Density-matrix bounds for quintet RuH⁺ as its bond stretches, (8e, 7o)

The bond length is set to r = 1.4, 1.61, 1.9, 2.3, 2.7, 3.2 and 4 Å. At each point H is the Coulomb Hamiltonian of 8 electrons in the 7 natural orbitals of a ⁵B₁ CASSCF/def2-SVP (core potential on Ru) solution, with 4 inner orbitals (2 a₁, 1 b₁, 1 b₂) kept full. This finite model is defined by its integrals in double precision, and its lower bounds say nothing about the continuum.

Orbitals at 1.61 Å (C2v labels; main atomic weights):
1 (b₁): Ru 4dπ
2 (a₁): σ; H 1s 52%, Ru 4d 38%
3 (a₁): mixed σ; Ru 4d 54%, Ru 5s 29%
4 (a₂): Ru 4dδ
5 (b₂): Ru 4dπ
6 (a₁): Ru 4dδ
7 (a₁): σ*; Ru 5s 49%, H 1s 32%, non-valence 10%

E(r) is H's lowest quintet eigenvalue, in millihartree (mEh) from −94.390 hartree. The correlation energy will mean its depth below Φ, the high-spin determinant of these orbitals with most weight in that state. How do the lower bounds hold up along this path, and what do they prove about its shape?

Energy bounds are rounded outwards (lower ones down, upper ones up). The gaps and percentages that follow come from the printed numbers, and are rounded up where marked ≤.

⟨H⟩ is linear in the one- and two-electron density matrices (the moments), so its minimum under conditions that every state obeys is a lower bound, here certified in interval arithmetic. The minimizing moments are called the optimum. With annihilators a, occupations n = a†a and their total N, ⟨B†B⟩ ≥ 0 for any linear combination B of monomials aa (D), a†a† (Q) or a†a (G). For aaa (T1) or a†aa (T2), the three-electron terms cancel in ⟨B†B + BB†⟩ ≥ 0. With S_z = S = 2, the sum rules are ⟨X(N↑ − 6)⟩ = ⟨X(N↓ − 2)⟩ = ⟨XS₊⟩ = 0 for X = 1 or a†a.

Full CI gives the trial state Ψ (⁵B₁), which is numerically exact, so the gaps below are the lower bounds' own slack.
r | natural occupations | weight of Φ | correlation energy | E ≤
1.4 Å | 2.00 1.95 1.01 1.00 1.00 1.00 0.04 | 0.97 | 26.3 | −9.010
1.61 Å | 1.99 1.93 1.01 1.00 1.00 1.00 0.06 | 0.96 | 29.2 | −29.542
1.9 Å | 1.99 1.89 1.01 1.01 1.00 1.00 0.10 | 0.93 | 35.2 | −20.520
2.3 Å | 1.99 1.75 1.01 1.01 1.01 1.00 0.23 | 0.84 | 52.9 | 7.581
2.7 Å | 2.00 1.51 1.01 1.00 1.00 1.00 0.48 | 0.66 | 85.1 | 27.098
3.2 Å | 2.00 1.25 1.00 1.00 1.00 1.00 0.75 | 0.46 | 130 | 36.010
4 Å | 2.00 1.08 1.00 1.00 1.00 1.00 0.92 | 0.35 | 176 | 38.783
At 3.2 Å and 4 Å, Φ is a poor reference. It may lie well above the Hartree–Fock determinant, which would make the relative gaps there look smaller.

Lower bounds, with each gap as a share of the correlation energy:
r | DQ | DQG | DQG+T1 | DQG+T1+T2
1.4 Å | −20.47 (44%) | −9.265 (0.97%) | −9.011 (≤ 0.0039%) | −9.011 (≤ 0.0039%)
1.61 Å | −41.44 (41%) | −29.923 (1.3%) | −29.543 (≤ 0.0035%) | −29.543 (≤ 0.0035%)
1.9 Å | −36.10 (44%) | −21.192 (1.9%) | −20.522 (≤ 0.0057%) | −20.521 (≤ 0.0029%)
2.3 Å | −52.4 (113%) | 6.234 (2.5%) | 7.566 (0.028%) | 7.580 (≤ 0.0019%)
2.7 Å | −71.9 (116%) | 24.96 (2.5%) | 27.077 (0.025%) | 27.097 (≤ 0.0012%)
3.2 Å | −79.2 (89%) | 33.15 (2.2%) | 36.005 (0.0038%) | 36.009 (≤ 0.00077%)
4 Å | −80.6 (68%) | 35.50 (1.9%) | 38.781 (≤ 0.0012%) | 38.782 (≤ 0.00057%)
mean seconds | 0.3 | 0.5 | 1.1 | 7.0

Next is the DQG optimum, uncertified. An eigenvalue is the least value of a condition's mean square over B with coefficients of norm 1 (– if above −10⁻⁵). At 3.2 Å and 4 Å another quintet is so close that the optimum may resemble a mixture of states.
r | DQG gap | largest difference from Ψ's occupations | T1 eigenvalue | T2 eigenvalue | gap closed by T1
1.4 Å | 0.255 | 0.0066 | −0.0013 | −0.0031 | 99.6%
1.61 Å | 0.381 | 0.015 | −0.0033 | −0.0060 | 99.7%
1.9 Å | 0.672 | 0.046 | −0.0052 | −0.0095 | 99.7%
2.3 Å | 1.347 | 0.13 | −0.012 | −0.014 | 99%
2.7 Å | 2.138 | 0.16 | −0.027 | −0.021 | 99.0%
3.2 Å | 2.86 | 0.16 | −0.038 | −0.023 | 99.8%
4 Å | 3.283 | 0.16 | −0.041 | −0.029 | 99.9%

At 1.61 Å, Ψ has the leading weights |2211110⟩ 0.958, |2011112⟩ 0.019, |2111111⟩ 0.0084 (digits are occupations of that point's natural orbitals, in order). The DQG optimum violates T2, for example on orbitals 1 [Ru 4dπ], 2 [σ] and 7 [σ*]. Take B₁ = a†₁↓a₇↓a₇↑ and B₂ = a†₁↓a₇↑a₂↓ (braces are anticommutators).
rounded mean of | Ψ | DQG
{B₁†, B₁} = (1−n₁↓)n₇↑n₇↓ + n₁↓(1−n₇↑)(1−n₇↓) = n₁↓ − n₁↓n₇↑ − n₁↓n₇↓ + n₇↑n₇↓ | 0.9584 | 0.9518
{B₂†, B₂} = (1−n₁↓)n₂↓n₇↑ + n₁↓(1−n₂↓)(1−n₇↑) | 0.0033 | 0.0014
{B₁†, B₂} = −[(1−n₁↓)n₇↑ − n₁↓(1−n₇↑)]a†₇↓a₂↓ = (n₁↓ − n₇↑)a†₇↓a₂↓ | 0.0511 | 0.0548
In the last column the cross term's size exceeds the Cauchy–Schwarz limit √(0.9518×0.0014) = 0.0365. For B = B₁ − 12B₂, ⟨B†B + BB†⟩ = 0.9518 + 144×0.0014 − 24×0.0548 = −0.1618, against 0.2072 in Ψ. Alone, this 2×2 block gives E ≥ −29.916, closing 1.8% of the gap.

That optimum also violates T1, for example on orbitals 2 [σ], 3 [mixed σ], 5 [Ru 4dπ] and 7 [σ*]. Take B₁ = a₇↑a₅↓a₃↓, B₂ = a₇↓a₇↑a₅↓ and B₃ = a₅↓a₂↓a₂↑.
rounded mean of | Ψ | DQG
{B₁†, B₁} = n₃↓n₅↓n₇↑ + (1−n₃↓)(1−n₅↓)(1−n₇↑) = 1 − n₃↓ − n₅↓ − n₇↑ + n₃↓n₅↓ + n₃↓n₇↑ + n₅↓n₇↑ | 0.9610 | 0.9605
{B₂†, B₂} = n₅↓n₇↑n₇↓ + (1−n₅↓)(1−n₇↑)(1−n₇↓) | 0.9583 | 0.9592
{B₃†, B₃} = n₂↑n₂↓n₅↓ + (1−n₂↑)(1−n₂↓)(1−n₅↓) | 0.0271 | 0.0241
{B₁†, B₂} = [n₅↓n₇↑ − (1−n₅↓)(1−n₇↑)]a†₃↓a₇↓ = −(1 − n₅↓ − n₇↑)a†₃↓a₇↓ | −0.0001 | −0.0017
{B₁†, B₃} = −[n₅↓ + (1−n₅↓)]a†₃↓a†₇↑a₂↓a₂↑ = −a†₃↓a†₇↑a₂↓a₂↑ | 0.0894 | 0.0898
{B₂†, B₃} = [n₅↓ + (1−n₅↓)]a†₇↑a†₇↓a₂↓a₂↑ = a†₇↑a†₇↓a₂↓a₂↑ | −0.1342 | −0.1346
For B = B₁ − B₂ − 8B₃, the last column gives ⟨B†B + BB†⟩ = 0.9605 + 0.9592 + 64×0.0241 + 2×0.0017 − 16×0.0898 − 16×0.1346 = −0.1249, against 0.0763 in Ψ. Alone, this 3×3 block gives E ≥ −29.919, closing 1.0% of the gap.

At 4 Å, where the DQG gap is largest in mEh, Ψ has the leading weights |2111111⟩ 0.390, |2211110⟩ 0.346, |2011112⟩ 0.263. The DQG optimum violates T1, for example on orbitals 1 [Ru 4dπ] and 6 [Ru 4d]. For B = a₆↓a₆↑a₁↓, {B†, B} = n₁↓n₆↑n₆↓ + (1−n₁↓)(1−n₆↑)(1−n₆↓) = 1 − n₁↓ − n₆↑ − n₆↓ + n₁↓n₆↑ + n₁↓n₆↓ + n₆↑n₆↓ has the rounded mean 0.000 in Ψ, but −0.020 in that optimum. Alone, this inequality gives E ≥ 35.59, closing 2.7% of the gap.

That optimum also violates T2, for example on orbitals 1 [Ru 4dπ] and 3, 6 [Ru 4d]. Take B₁ = a†₃↓a₆↓a₁↓ and B₂ = a†₃↑a₆↑a₁↓.
rounded mean of | Ψ | DQG
{B₁†, B₁} = n₁↓(1−n₃↓)n₆↓ + (1−n₁↓)n₃↓(1−n₆↓) = n₃↓ − n₁↓n₃↓ + n₁↓n₆↓ − n₃↓n₆↓ | 0.0326 | 0.0362
{B₂†, B₂} = n₁↓(1−n₃↑)n₆↑ + (1−n₁↓)n₃↑(1−n₆↑) | 0.0324 | 0.0213
{B₁†, B₂} = −[n₁↓ + (1−n₁↓)]a†₃↑a†₆↓a₆↑a₃↓ = −a†₃↑a†₆↓a₆↑a₃↓ | −0.0325 | −0.0345
For B = B₁ + B₂, the last column gives ⟨B†B + BB†⟩ = 0.0362 + 0.0213 − 2×0.0345 = −0.0115, against 0.0000 in Ψ. Alone, this 2×2 block gains next to nothing.

One point's lower bound and another's upper bound enclose E(4 Å) − E(1.61 Å), which the trial energies put at 68.325.
conditions | at least | at most | width over that
DQG | 35.50 − (−29.542) = 65.042 | 38.783 − (−29.923) = 68.706 | 5.4%
DQG+T1 | 38.781 − (−29.542) = 68.323 | 38.783 − (−29.543) = 68.326 | 0.0044%
DQG+T1+T2 | 38.782 − (−29.542) = 68.324 | 38.783 − (−29.543) = 68.326 | 0.0029%
DQG proves that 1.61 Å is the lowest of these points in this orbital space, whereas DQ cannot rule out 1.9 Å, 2.3 Å, 2.7 Å, 3.2 Å or 4 Å.